Boundary terms in a cluster bound for the infinite-U Hubbard model on a chain with four-rings and four sites per cell at n = 3/4

Spin-½ electrons move on an infinite one-dimensional lattice with sites A, B, C and D in each cell, and the operators c are projected so that no site is doubly occupied. Each cell's bonds, with the far end's cell offset in brackets, are of four types:
  α: A–C, B–C
  β: C–D
  γ: A–B(1)
  δ: C–C(1)
Coordination numbers are 2 for A and B, 5 for C, and 1 for D.

  H = −Σ_bonds t T_ij,

with T_ij = Σ_σ (c†_iσ c_jσ + h.c.) and n_i = n_i↑ + n_i↓. Here t = 1. There are n = 3/4 electrons per site, or 3 per cell, and e is the ground-state energy per site.

Take the cluster A0 C0 D0 B1 C1, with sites numbered 1 to 5 in that order. Sites are named by position, so B1 is site B of cell 1. Which equalities between the means of equivalent operators raise its lower bound on e most, starting from equal weights?

Bounds are rounded outwards (lower ones down, upper ones up). Gaps and percentages come from the printed numbers.

Averaging a ground state over the lattice's symmetries keeps its energy and gives equivalent terms equal means. The equivalent sites are A ~ B. So if a cluster operator h has the same total coefficient, for each type of term, as one cell of H − μ Σ n_i, then 4e − 3μ = ⟨h⟩, which is at least the lowest level λ of h over all sectors of particle number and Sᶻ. Each bound has its own best μ, and a cluster's means refer to a mixture of the lowest states of h with the right density. The cluster has the bonds α 12 45, β 23, γ 14, δ 25. Equal weights give
  h = −(T_12 + T_14 + T_23 + T_25 + T_45) − μ[(n_1 + n_3 + n_4) + 0.5(n_2 + n_5)],
and e ≥ −0.62899 at μ ≈ 1.28. The largest sector has 30 states. Some of the means that should agree are (uncertified)
  n_2 0.545, n_5 0.628.

Upper bounds come from trial states. Uncorrelated sites, filled at random, have energy 0. A Fermi sea with one fixed spin direction on each site (a net spin of 0.38 per site) gives e ≤ −0.50612. Matrix-product states of bond dimension 16, 40 and 100 give e ≤ −0.53325, −0.53369 and −0.53370, the last with Sᶻ = 1/2 per cell. A gap is the distance from a lower bound to −0.53370, relative to the energy 0.53370 gained over the uncorrelated sites.

If operators F and G are equivalent in the lattice, a multiple of F − G may be added to h, and the best one forces ⟨F⟩ = ⟨G⟩. We write S_i for the spin at i and S_ij = ½ c†_i σ c_j + h.c. (σ being the Pauli matrices). For the five types of operator whose means disagree most, among simple ones on up to three orbitals, imposing just the most violated relation gives
  n_4 T_15 − n_1 T_24, with mean 0.085: e ≥ −0.62691;
  n_5 − n_2, with mean 0.083: e ≥ −0.62727;
  T_15 − T_24, with mean 0.077: e ≥ −0.62688;
  S_4·S_12 − S_1·S_45, with mean 0.072: e ≥ −0.62382;
  n_1 n_5 − n_2 n_4, with mean 0.070: e ≥ −0.62761.
Each step below makes such trials and keeps the best, reoptimizing all coefficients. An arrow is a translation, and ~ another symmetry.
step | F | G | their sites | ⟨F⟩, ⟨G⟩ before | both after | lower bound | its rise as a share of the starting gap
1 | S_4·S_12 | S_1·S_45 | B1 A0 C0 ~ A0 B1 C1 | −0.042, −0.114 | −0.087 | −0.62382 | 5.4%
2 | n_4 T_15 | n_1 T_24 | B1 A0 C1 ~ A0 C0 B1 | −0.080, −0.146 | −0.097 | −0.62316 | 0.7%
3 | S_1·S_25 | S_4·S_25 | A0 C0 C1 ~ B1 C0 C1 | 0.004, −0.031 | −0.007 | −0.62240 | 0.8%
4 | n_2 T_15 | n_5 T_24 | C0 A0 C1 ~ C1 C0 B1 | −0.152, −0.166 | −0.154 | −0.62221 | 0.2%
5 | n_5 T_12 | n_2 T_45 | C1 A0 C0 ~ C0 B1 C1 | 0.376, 0.351 | 0.366 | −0.62209 | 0.1%
6 | n_1 S_4·S_5 | n_4 S_1·S_2 | A0 B1 C1 ~ B1 A0 C0 | 0.050, 0.041 | 0.050 | −0.62209 | 0%
7 | S_2·S_14 | S_5·S_14 | C0 A0 B1 ~ C1 A0 B1 | −0.061, −0.066 | −0.063 | −0.62193 | 0.2%
8 | n_4 T_12 | n_1 T_45 | B1 A0 C0 ~ A0 B1 C1 | 0.449, 0.443 | 0.445 | −0.62190 | 0.03%
9 | n_4 S_1·S_5 | n_1 S_2·S_4 | B1 A0 C1 ~ A0 C0 B1 | 0.050, 0.047 | 0.050 | −0.62184 | 0.1%

Steps 1, 2, 3, 4, 5, 6, 7, 8 and 9 bring in operators that h did not contain. Rounded to three decimals, the final certificate, at μ = 1.228, adds to h
  0.273(S_4·S_12 − S_1·S_45) − 0.157(n_4 T_15 − n_1 T_24) + 0.056(S_1·S_25 − S_4·S_25) + 0.156(n_2 T_15 − n_5 T_24) − 0.174(n_5 T_12 − n_2 T_45) + 0.362(n_1 S_4·S_5 − n_4 S_1·S_2) + 0.444(S_2·S_14 − S_5·S_14) + 0.105(n_4 T_12 − n_1 T_45) + 0.447(n_4 S_1·S_5 − n_1 S_2·S_4).
With 0, 1, 2, … electrons the lowest levels are about 0.00, −3.08, −5.20, −6.171, −6.171, −5.49. The proved minimum gives e ≥ [−6.17143 + 1.228 × 3]/4 ≥ −0.62186. A separate certificate, not shown, has less rounded coefficients, and its own minimum over all particle numbers gives −0.62184.

Optimizing the weights of H's terms imposes 3 relations and gives −0.62681. Whole families add to that:
family | more relations | lower bound | share of that gap closed
+ n_k S_i·S_j | 6 | −0.62255 | 4.6%
+ S_k·S_ij | 6 | −0.62276 | 4.3%
+ n_k T_ij | 6 | −0.62491 | 2.0%
+ S_i·S_j | 2 | −0.62586 | 1.0%
+ n_i n_j | 2 | −0.62604 | 0.8%
+ n_k n_i n_j | 2 | −0.62604 | 0.8%
+ T_ij | 1 | −0.62621 | 0.6%
+ the families on up to two orbitals together | 5 | −0.62484 | 2.1%
+ the families on up to three orbitals together | 25 | −0.62182 | 5.4%
The single families' largest mismatches at the optimized weights are n_5 S_1·S_4 0.058 against n_2 S_1·S_4 0.035; S_4·S_12 −0.057 against S_1·S_45 −0.104; n_2 T_15 −0.166 against n_5 T_24 −0.201; S_4·S_5 0.048 against S_1·S_2 0.028; n_4 n_5 0.377 against n_1 n_2 0.373; n_2 n_4 n_5 0.133 against n_1 n_2 n_5 0.128; T_15 −0.050 against T_24 −0.080.
The last row took 0.1 s from a warm start, and the nine chosen relations reach 99.7% of its gain over their starting point.

The gap 0.08812 of the best bound splits among the terms of H by the difference of their uncertified means:
term | coefficient per site | mean in the bound | in the best trial state | part of the gap
T_ij on α bonds | −0.5 | 0.5416 | 0.5024 | 0.0196
T_ij on β bonds | −0.25 | 0.3421 | 0.3864 | −0.0111
T_ij on γ bonds | −0.25 | 0.4362 | 0.3809 | 0.0138
T_ij on δ bonds | −0.25 | 0.6257 | 0.3627 | 0.0658

Result: −0.62182 ≤ e ≤ −0.53370, a gap of 17%. The lower bound comes from adding the families on up to three orbitals together, by a separate certificate that is not shown. The best mean-field energy found, −0.50612, is too high by 0.02758 to 0.11570.